Boundary terms in a cluster bound for the Kondo lattice model on the honeycomb lattice at n = 7/8

Spin-½ electrons move on an infinite two-dimensional lattice with sites A and B in each cell. Each site i also has a localized spin ½, labelled i′. Each cell's bonds, with the far end's cell offset in brackets, are A–B, B–A(1,0), B–A(0,1). Each site has three bonds.

  H = −Σ_bonds t T_ij + Σ_sites J_K S_i·S_i′,

with T_ij = Σ_σ (c†_iσ c_jσ + h.c.), n_i = n_i↑ + n_i↓ and S_i the spin at i. Here t = 1 and J_K = −4. There are n = 7/8 electrons per site, or 7/4 per cell, and e is the ground-state energy per site.

Take the cluster A00 B00 A01 A10, with sites numbered 1 to 4 in that order. Sites are named by position, so B10 is site B of cell (1,0). Which equalities between the means of equivalent operators raise its lower bound on e most, starting from equal weights?

Bounds are rounded outwards (lower ones down, upper ones up). Gaps and percentages come from the printed numbers.

Averaging a ground state over the lattice's symmetries keeps its energy and gives equivalent terms equal means. All sites are equivalent. So if a cluster operator h has the same total coefficient, for each type of term, as one cell of H − μ Σ n_i, then 2e − 1.75μ = ⟨h⟩, which is at least the lowest level λ of h over all sectors of particle number and Sᶻ. Each bound has its own best μ, and a cluster's means refer to a mixture of the lowest states of h with the right density. The cluster has the bonds 12 23 24. Equal weights give
  h = −(T_12 + T_23 + T_24) − 2(S_1·S_1′ + S_2·S_2′ + S_3·S_3′ + S_4·S_4′) − μ[0.5(n_1 + n_2 + n_3 + n_4)],
and e ≥ −2.2322 at μ ≈ −0.80. The largest sector has 346 states. Some of the means that should agree are (uncertified)
  S_1·S_1′ 0.166, S_2·S_2′ 0.091;
  n_1 0.845, n_2 0.966.

Upper bounds come from trial states. Uncorrelated sites, filled at random so as to minimize just the on-site terms, have energy −0.875. A Fermi sea among frozen local spins in a tripled cell (a net spin of 0.10 per site, densities that differ by up to 0.16 on equivalent sites) gives e ≤ −1.7745. Separate strips holding 5/6 of the bonds, in matrix-product states of bond dimension 120, give e ≤ −1.7475. A gap is the distance from a lower bound to −1.7745, relative to the energy −0.875 + 1.7745 = 0.8995 gained over the uncorrelated sites.

If operators F and G are equivalent in the lattice, a multiple of F − G may be added to h, and the best one forces ⟨F⟩ = ⟨G⟩. Below, operators are averaged over the permutations generated by (3 4) and (1 3). We write d_i = n_i↑ n_i↓, X_ij = Σ_σ (c†_iσ c_jσ + h.c.) n_i,−σ and S_ij = ½ c†_i σ c_j + h.c. (σ being the Pauli matrices). For the five types of operator whose means disagree most, among simple ones on up to three orbitals, imposing just the most violated relation gives
  S_1′·S_2 − S_1·S_2′, with mean 0.162: e ≥ −2.2185;
  n_1 S_1′·S_2 − n_2 S_1·S_2′, with mean 0.141: e ≥ −2.2203;
  d_2 − d_1, with mean 0.135: e ≥ −2.1835;
  n_2 − n_1, with mean 0.121: e ≥ −2.2243;
  X_21 − X_12, with mean 0.091: e ≥ −2.2227.
Each step below makes such trials and keeps the best, reoptimizing all coefficients. An arrow is a translation, and ~ another symmetry.
step | F | G | their sites | ⟨F⟩, ⟨G⟩ before | both after | lower bound | its rise as a share of the starting gap
1 | d_2 | d_1 | B00 ~ A00 | 0.213, 0.078 | 0.112 | −2.1835 | 11%
2 | n_1 | n_2 | A00 ~ B00 | 0.909, 0.772 | 0.875 | −2.1414 | 9.2%
3 | n_2 S_1·S_1′ | n_1 S_2·S_2′ | B00 A00 ~ A00 B00 | 0.131, 0.089 | 0.116 | −2.1033 | 8.3%
4 | S_1′·S_2 | S_1·S_2′ | A00 B00 ~ A00 B00 | −0.101, −0.177 | −0.004 | −2.1000 | 0.7%
5 | X_12 | X_21 | A00 B00 ~ B00 A00 | 0.449, 0.435 | 0.436 | −2.0994 | 0.1%
6 | S_1·S_1′ | S_2·S_2′ | A00 ~ B00 | 0.137, 0.131 | 0.137 | −2.0959 | 0.8%
7 | S_2′·S_12 | S_1′·S_12 | B00 A00 ~ A00 B00 | 0.028, 0.019 | 0.028 | −2.0944 | 0.3%
8 | n_1 S_1′·S_2 | n_2 S_1·S_2′ | A00 B00 ~ B00 A00 | −0.001, −0.008 | −0.024 | −2.0940 | 0.1%
9 | d_2 S_1·S_2′ | d_1 S_1′·S_2 | B00 A00 ~ A00 B00 | 0.008, 0.004 | 0.009 | −2.0920 | 0.4%

At step 3 the largest mismatch, 0.075 between S_1′·S_2 and S_1·S_2′, would have gained 0.0023, against 0.0381 for the one kept. Steps 1, 3, 4, 5, 7, 8 and 9 bring in operators that h did not contain. Rounded to three decimals, the final certificate, at μ = −0.469, adds to h
  0.513(d_2 − d_1) − 0.663(n_1 − n_2) − 0.244(n_2 S_1·S_1′ − n_1 S_2·S_2′) − 0.348(S_1′·S_2 − S_1·S_2′) + 0.416(X_12 − X_21) + 5.196(S_1·S_1′ − S_2·S_2′) + 0.477(S_2′·S_12 − S_1′·S_12) + 0.923(n_1 S_1′·S_2 − n_2 S_1·S_2′) + 1.584(d_2 S_1·S_2′ − d_1 S_1′·S_2).
With 0, 1, 2, … electrons the lowest levels are about 0.00, −2.30, −3.342, −3.363, −3.363, −3.337, −3.29, −2.04, 1.88. The proved minimum gives e ≥ [−3.3634 − 0.469 × 1.75]/2 ≥ −2.0921. A separate certificate, not shown, has less rounded coefficients, and its own minimum over all particle numbers gives −2.0920.

Optimizing the weights of H's terms imposes 2 relations and gives −2.1096. Whole families (on any orbitals, primed or not) add to that:
family | more relations | lower bound | share of that gap closed
+ d_k S_i·S_j | 3 | −2.0986 | 3.3%
+ S_k·S_ij | 1 | −2.0991 | 3.1%
+ n_k S_i·S_j | 3 | −2.1000 | 2.9%
+ n_i d_j | 1 | −2.1015 | 2.4%
+ X_ij | 1 | −2.1022 | 2.2%
+ d_i | 1 | −2.1061 | 1.0%
+ S_i·S_j | 1 | −2.1078 | 0.5%
+ the families on up to two orbitals together | 4 | −2.0975 | 3.6%
+ the families on up to three orbitals together | 11 | −2.0920 | 5.3%
The single families' largest mismatches at the optimized weights are d_1 S_1′·S_2 0.001 against d_2 S_1·S_2′ −0.019; S_2′·S_12 0.031 against S_1′·S_12 −0.015; n_1 S_1′·S_2 −0.092 against n_2 S_1·S_2′ −0.193; n_1 d_2 0.063 against n_2 d_1 0.035; X_12 0.466 against X_21 0.422; d_2 0.125 against d_1 0.104; S_1′·S_2 −0.114 against S_1·S_2′ −0.212.
The last row took 0.3 s from a warm start, and the nine chosen relations reach 100% of its gain over their starting point.

The gap 0.3175 of the best bound splits among the terms of H by the difference of their uncertified means:
term | coefficient per site | mean in the bound | in the best trial state | part of the gap
S_i·S_i′ | −4 | 0.13704 | 0.11978 | 0.0690
T_ij | −1.5 | 1.02918 | 0.86359 | 0.2484
These approximate parts add up to 0.3174.

Result: −2.0920 ≤ e ≤ −1.7745, a gap of 35%. The lower bound comes from the separate certificate for step 9.